Ground-state bootstrap of a pair of quartic oscillators

On the whole of ℝ², with ħ = 1, H = ½(p_x² + p_y²) + V and
  V = (x⁴ + y⁴) + 0.25(x − y)⁴ + (x + y).
Bound the ground energy E₀ on both sides.

Bounds, including derived ones, are rounded outwards (lower ones down, upper ones up). Widths, growth factors and percentages come from the printed numbers, and keep two significant digits.

Expanded, V = 1.25x⁴ − x³y + 1.5x²y² − xy³ + 1.25y⁴ + x + y. The ground state is invariant under (x, y) → (y, x). The partial derivatives of V are
  V_x = 5x³ − 3x²y + 3xy² − y³ + 1
  V_y = −x³ + 3x²y − 3xy² + 5y³ + 1
Stationarity, ⟨[H, O]⟩ = 0, gives
  O = xp_x: ⟨p_x²⟩ = 5⟨x⁴⟩ − 3⟨x³y⟩ + 3⟨x²y²⟩ − ⟨xy³⟩ + ⟨x⟩
  O = p_x: 5⟨x³⟩ − 3⟨x²y⟩ + 3⟨xy²⟩ − ⟨y³⟩ + 1 = 0
So E₀ = ⟨ε⟩, with ε = 3.75x⁴ − 3x³y + 4.5x²y² − 3xy³ + 3.75y⁴ + 1.5x + 1.5y.

Every state has ⟨O†O⟩ ≥ 0, and the ground state also has ⟨O†[H, O]⟩ ≥ 0, as O cannot lower its energy. For O = ∂_x + W, with a polynomial W, these are ⟨P⟩ ≥ 0 and ⟨N⟩ ≥ 0, where
  P = xV_x + W² − W_x, N = ½V_xx − 2WV_x + 0.5|∇W|², and likewise in the other variables.

From below:
  O = ∂_x + 0.6 + 1.4x − 0.3y − 0.6x² + 0.2xy − 0.3y²: P₁ = 5.36x⁴ − 3.24x³y + 3.4x²y² − 1.12xy³ + 0.09y⁴ − 1.68x³ + 0.92x²y − 0.96xy² + 0.18y³ + 1.24x² − 0.6xy − 0.27y² + 3.88x − 0.56y − 1.04
  O = ∂_y + 0.6 − 0.3x + 1.4y − 0.3x² + 0.2xy − 0.6y²: P₂ = 0.09x⁴ − 1.12x³y + 3.4x²y² − 3.24xy³ + 5.36y⁴ + 0.18x³ − 0.96x²y + 0.92xy² − 1.68y³ − 0.27x² − 0.6xy + 1.24y² − 0.56x + 3.88y − 1.04
  ε − 0.5P₁ − 0.5P₂ = 1.025x⁴ − 0.82x³y + 1.1x²y² − 0.82xy³ + 1.025y⁴ + 0.75x³ + 0.02x²y + 0.02xy² + 0.75y³ − 0.485x² + 0.6xy − 0.485y² − 0.16x − 0.16y + 1.04
This equals 0.85 + vᵀGv, where the positive pivots of G's Gaussian elimination show that it is a sum of squares:
  v = (y², xy, x², y, x, 1), G = [1.025, −0.41, 0.37, 0.375, 0.08, −0.34; −0.41, 0.36, −0.41, −0.07, −0.073, 0.24; 0.37, −0.41, 1.025, 0.083, 0.375, −0.34; 0.375, −0.07, 0.083, 0.195, 0.06, −0.08; 0.08, −0.073, 0.375, 0.06, 0.195, −0.08; −0.34, 0.24, −0.34, −0.08, −0.08, 0.19], pivots ≈ 1.0, 0.20, 0.54, 0.020, 0.0067, 0.0055
Hence E₀ ≥ 0.85.

From above:
  O = ∂_x + 2.8x: N₃ = −28x⁴ + 16.8x³y − 16.8x²y² + 5.6xy³ + 7.5x² − 3xy + 1.5y² − 5.6x + 3.92
  O = ∂_y + 2.8y: N₄ = 5.6x³y − 16.8x²y² + 16.8xy³ − 28y⁴ + 1.5x² − 3xy + 7.5y² − 5.6y + 3.92
  −ε − 0.2N₃ − 0.2N₄ + 0.2V_x + 0.2V_y = 1.85x⁴ − 1.48x³y + 2.22x²y² − 1.48xy³ + 1.85y⁴ + 0.8x³ + 0.8y³ − 1.8x² + 1.2xy − 1.8y² − 0.38x − 0.38y − 1.168
This equals −1.88 + vᵀGv:
  v = (y², xy, x², y, x, 1), G = [1.85, −0.74, 0.85, 0.4, 0.15, −0.96; −0.74, 0.52, −0.74, −0.15, −0.15, 0.55; 0.85, −0.74, 1.85, 0.15, 0.4, −0.96; 0.4, −0.15, 0.15, 0.12, 0.05, −0.19; 0.15, −0.15, 0.4, 0.05, 0.12, −0.19; −0.96, 0.55, −0.96, −0.19, −0.19, 0.712], pivots ≈ 1.9, 0.22, 0.75, 0.033, 0.013, 0.023
Hence E₀ ≤ 1.88.

Give weight 1 to x and y and weight 2 to each momentum. Both conditions, for all O up to a total weight, and stationarity, for products of two such O, form a semidefinite program in the moments. Its least and greatest ⟨H⟩ bound E₀, and its duals are checked exactly. The width between the bounds is relative to the zero-point energy, E₀ − min V ≈ 2.11.

constraints | free moments | lower | upper | width | seconds
⟨V⟩ with position moments only | 8 | −0.9450 | none | — | 0.02
weight 2, without ⟨O†[H, O]⟩ ≥ 0 | 7 | 0.89 | none | — | 0.02
weight 2 (8 operators) | 10 | 0.89 | 1.75 | 0.41 | 0.04
weight 3 (16 operators) | 20 | 1.1597 | 1.194 | 0.016 | 0.08
weight 4 (30 operators) | 30 | 1.165311 | 1.16580 | 2.3×10⁻⁴ | 0.2
weight 5 (50 operators) | 48 | 1.16533661 | 1.16533710 | 2.3×10⁻⁷ | 0.8

Trial states give E₀ ≤ 1.187 (Hartree product) and E₀ ≤ 1.16533667 (44 oscillator states a variable). The bootstrap's upper bound passes the first at weight 4.

With constraints left out at weight 4, each bound's distance from the opposite end of the best interval, [1.16533661, 1.16533667], grows by the factor in brackets:

restriction | lower | upper
momenta appear in no product | 1.150 (×600) | 1.71 (×1200)
no product of two momenta | 1.16518 (×6.1) | 1.16632 (×2.1)
no O above weight 2 mixes variables | 1.1604 (×190) | 1.181 (×34)
⟨O†O⟩ only without momenta | 1.01 (×6100) | 1.218 (×110)
⟨O†O⟩ only to weight 3 | 1.1639 (×56) | 1.1734 (×17)

The same constraints bound other means. The further columns are uncertified.

mean of | certified at weight 4 | a loose optimum at weight 2, without ⟨O†[H, O]⟩ ≥ 0 | Hartree product state
x | [−0.33099, −0.33058] | −0.26 | −0.34
x² | [0.34530, 0.34549] | 0.36 | 0.34
xy | [0.13861, 0.13896] | 0.098 | 0.11
x⁴ | [0.29905, 0.29935] | 0.22 | 0.29
p_x² | [1.10746, 1.10813] | 0.86 | 1.13

O = x − y + 0.1x² − 0.1y² − 0.07x³ + 0.06x²y − 0.06xy² + 0.07y³ has zero mean, ⟨O[H, O]⟩ ≤ 0.7585 and ⟨O²⟩ ≥ 0.3183, so E₁ − E₀ ≤ 2.383 (diagonalization gives 1.848). The variance of x is at least 0.235, so the dipole sum rule makes its polarizability at least 4 × 0.235² ≥ 0.220. A Gaussian with variances 0.22 and 0.22, centred at (−0.33, −0.33), gives E₀ ≤ 1.2232, above the best upper bound by 2.7% of the zero-point energy.